Exactly solvable pieces for the spin-5/2 Heisenberg model on the pendant-spin tungsten carbide net, J = (1, 1/2)

Spins 5/2 sit on the infinite tungsten carbide net with one extra site hanging from every site. Its 3D cell has four sites (A1, A2, B1, B2), and A2(−1,0,0) is A2 shifted by (−1,0,0) cells. Each cell's eight bonds form two symmetry classes:
class 1, J₁ = 1: A1–A2, A1–A2(−1,0,0), A1–A2(0,1,0), A1–A2(0,0,1), A1–A2(−1,0,1), A1–A2(0,1,1) (making a connected net)
class 2, J₂ = 1/2: A1–B1, A2–B2 (to the pendant sites, making dimers)
H = Σ J Sᵢ·Sⱼ counts each bond once, with ħ = 1. Bound the ground-state energy per site, e.

Decimal bounds are rounded outwards (lower ones down, upper ones up). Gaps and percentages come from the printed numbers.

Let cₖ be the mean of ⟨S·S⟩ over class k. The classes have 3/2 and 1/2 bonds per site, so e = (3/2)c₁ + (1/4)c₂. An operator inequality on a small piece, averaged over its symmetry copies, constrains c₁ and c₂ in any state. Minimizing e under such constraints gives a lower bound. A piece's sites are numbered as listed, and a sum of spins shares its letter with its quantum number.

Single bonds allow −35/4 ≤ c₁, c₂ ≤ 25/4, so e ≥ −245/16, with the optimum c = (−35/4, −35/4).

Stars.
(a) On the seven-arm star {A1, A2, B1, A2(−1,0,0), A2(0,1,0), A2(0,0,1), A2(−1,0,1), A2(0,1,1)}, K = S₂+…+S₈ and T = S₁+K give S₁·K = (1/2)T(T+1) − (1/2)K(K+1) − 35/8, with minimum −185/4 at (K, T) = (35/2, 15) (next −175/4 at (33/2, 14), then −165/4 at (31/2, 13)). Its bonds 1–2, 1–4, 1–5, 1–6, 1–7, 1–8 (class 1) and 1–3 (class 2) give 6c₁ + c₂ ≥ −185/4, which the last optimum's −245/4 violates.
By (a), e = (1/4)(6c₁ + c₂) ≥ −185/16, now at c = (−20/3, −25/4).

Complete multipartite pieces.
(b) On the complete bipartite graph of 2 + 3 sites {A1, A1(0,0,1), A2(0,0,1), A2(−1,0,1), A2(0,1,1)}, K = S₁+S₂, L = S₃+S₄+S₅ and T = K+L give K·L = (1/2)T(T+1) − (1/2)L(L+1) − (1/2)K(K+1), with minimum −85/2 at (K, L, T) = (5, 15/2, 5/2) (next −39 at (5, 15/2, 7/2)). Its six bonds of class 1 give 6c₁ ≥ −85/2, which the last optimum's −40 satisfies.
They gain nothing, as c = (−20/3, −25/4) still satisfies the one inequality kept for these pieces.

Trial states give upper bounds.
Put A2 and B1 down and A1 and B2 up in every cell. Then 6 of 6 and 2 of 2 bonds are antiparallel, so c = (−25/4, −25/4) and e ≤ −175/16 = −10.9375.
On each antiparallel bond, with i up and j down, now apply exp(−2iθ SˣᵢSʸⱼ), and write s = sin θ, u = cos θ. These gates commute, and a partner of spin S shortens a site's mean spin by u^(2S). Summing 2S over a site's partners gives m = 35 (A1, A2) and 5 (B1, B2). With g = uᵐ⁻¹, a gated bond's ⟨S·S⟩ is multiplied by gᵢgⱼ + s(gᵢ + gⱼ):
  c₁ = −(25/4)u⁶⁸ − (25/2)su³⁴
  c₂ = −(25/4)u³⁸ − (25/4)su⁴ − (25/4)su³⁴
At s = 0.03, c ≈ (−6.43087, −6.51580) and e ≤ −11.2752.

Each row keeps the pieces above it, except in the last column. Gaps run from the exact fractions above to the −11.2752 of the gated state, relative to its magnitude.
pieces added | inequalities kept for these pieces (the strongest for each left side) | e ≥ | gap | e ≥ from these and single bonds
single bonds | 4 | −15.3125 | 36% | −15.3125
stars | 5 | −11.5625 | 2.5% | −11.5625
complete multipartite pieces | 1 | −11.5625 | 2.5% | −12.8125
The last column also rests on:
  for complete multipartite pieces, e = (1/4)c₂ + (1/4)(6c₁) ≥ −35/16 − 85/8 = −205/16
Of the inequalities kept in all rows together, four aren't printed above, as no bound in the table needs them.

So −11.5625 ≤ e ≤ −11.2752. With e ≤ −11.2752, the inequalities above force −7.084 ≤ c₁ ≤ −6.058; c₂ ≤ −2.600.

Varying J₂ alone also uses:
  6c₁ ≥ −40, from equal weights on the six-arm star {A1, A2, A2(−1,0,0), A2(0,1,0), A2(0,0,1), A2(−1,0,1), A2(0,1,1)}
The bound is then a broken line:
J₂ | optimal c | e ≥
0 to 1/2 | (−20/3, −25/4) | −10 − (25/8)J₂
1/2 to 2 | (−25/4, −35/4) | −75/8 − (35/8)J₂